Is there a gap in a qutrit chain with the moves 01 ↔ 10, 11 ↔ 22 and 12 ↔ 21?

Each site of an infinite chain has the states |0⟩, |1⟩, |2⟩, and H = Σhᵢ, where hᵢ acts on 2 consecutive sites as P₁ + P₂ + P₃ + P₄, with orthogonal projectors on
P₁: |01⟩ − 2|10⟩
P₂: 2|11⟩ − 3|22⟩
P₃: |12⟩ − 2|21⟩
P₄: the span of |02⟩, |20⟩
Bound Δ, the infimum of the positive spectrum over all finite defects and domain walls between zero-energy states.

All bounds are rounded outwards (lower ones down, upper ones up). The percentage width comes from the printed bounds, as does the percentage after “at least”, which is rounded down.

The moves conserve the count N(1) + N(2). Up to period 3, the repeating pattern on which no term acts is 0.

Upper bounds. H maps a finite defect in such patterns only to other shapes and positions of it, and any positive level among these is at least Δ (z is the Bloch phase per step, tried at ±1). A search of hundreds of defects for low levels gave this example:
- …000 1 000… only hops, in steps of 1. On it 5H = 5 − 2z − 2z⁻¹. At z = 1 this is 1/5.

On 3 sites, h₁+h₂ splits the strings on which it acts into connected classes:
001 010 100: [[1,−2,0], [−2,5,−2], [0,−2,4]]/5, eigenvalues 0, 3/5, 7/5
002 (and 1 more with this spectrum): 1
011 022 101 110 220: [[33,−30,−26,0,0], [−30,110,0,0,0], [−26,0,65,−26,0], [0,0,−26,72,−30], [0,0,0,−30,110]]/65, characteristic polynomial (x − 2)(4225x⁴ − 16900x³ + 21749x² − 9698x + 948), eigenvalues 0.134, 0.680, 1.32, 1.87, …
012 021 102: [[2,−2,−2], [−2,9,0], [−2,0,9]]/5, eigenvalues 1/5, 9/5, 2
020 (and 1 more with this spectrum): 2
111 122 212 221 (and 1 more with this spectrum): [[40,−30,0,−30], [−30,58,−26,0], [0,−26,65,−26], [−30,0,−26,97]]/65, characteristic polynomial 4225x⁴ − 16900x³ + 21349x² − 8898x + 324, eigenvalues 0.0402, 0.840, 1.16, 1.96
120 201 210: [[6,0,−2], [0,6,−2], [−2,−2,8]]/5, eigenvalues 4/5, 6/5, 2

A short certificate, checked exactly, is M = 0.63{h₁,h₂} + 0.16{h₂,h₃} + 0.21{h₃,h₄} + 0.8{h₁,h₃} + 0.2{h₂,h₄} + {h₁,h₄} + ΣᵢΣ_P aᵢ(P) Pᵢ ≥ 0, where h = ΣP:
projector | a₁, a₂, a₃, a₄ | 1 − Σa
P₁ | 0.25, 0.29, 0.3, 0.06 | 0.1
P₂ | 0.2, 0.4, 0.05, 0.25 | 0.1
P₃ | −0.05, 0.4, 0.42, 0.13 | 0.1
P₄ | 0.37, 0.25, 0.15, 0.13 | 0.1
The anticommutators have total weight 1 at each distance up to 3, as in H², and farther terms commute and have products ≥ 0. So the translates of M add up to at most H² − 0.1H, and Δ ≥ 0.1.

Lower bounds. Let εₘ be the least nonzero level of m consecutive terms with open ends. Terms more than 1 apart commute, so their products are ≥ 0, and ‖h‖ ≤ 1. Squaring the block and adding its translates, as Knabe did, then gives Δ ≥ (mεₘ − 1)/(m − 1), which no length below makes positive. Gosset and Mozgunov's weights j(m + 1 − j) on the terms give (28/27)(ε₆ − 3/28) at m = 6. More flexibly, a semidefinite program makes Σᵢⱼhᵢhⱼ/(m − |i − j|) − γΣhᵢ/m + Y⊗1 − 1⊗Y ≥ 0 on the block, where Y acts on the excited states of m − 1 terms, within each class of strings that they connect. Over all translates Y cancels and only distant products are missing, so H² ≥ γH and Δ ≥ γ.
m | largest matrix | εₘ ≥ | in the class of | Gosset–Mozgunov | unknowns in Y | γ | seconds
2 | 5 | 0.0401 | 111 | none | 5 | fails (≈ −0.92) | 0.03
3 | 12 | 0.0848 | 1111 | none | 54 | 0.199999 | 0.1
4 | 28 | 0.1226 | 00011 | none | – | not run | 0.04
5 | 66 | 0.1212 | 000011 | none | – | not run | 0.08
6 | 168 | 0.1207 | 0000011 | 0.0140 | – | not run | 0.2

What mattered at m = 3. Each version of that inequality is limited by a worst block state (uncertified), whose products at distance 0, 1, … add up to about the best γ, in units of its energy. With Y = 0 it has 25, 50, 25% of its energy on successive terms (averaged over degenerate states), whereas Y forces equal shares.
version | % of its energy in the leading parts of h | products by distance | γ
Y = 0 | P₃: 66, P₂: 34 | 1.000, −1.373, ≈0 | none
no products beyond distance 1 | P₃: 93, P₂: 7 | 1.000, −0.887 | 0.112
full | P₃: 65, P₁: 35 | 1.000, −0.800, ≈0 | 0.199999

So 0.199999 ≤ Δ ≤ 1/5, a width of under 0.001% of the upper bound. The level ε₆ ≤ 0.1208, with <1, <1, 2, 5, 50, 43% of its energy on successive terms, lies at least 39% below Δ: the ends put it inside the bulk gap.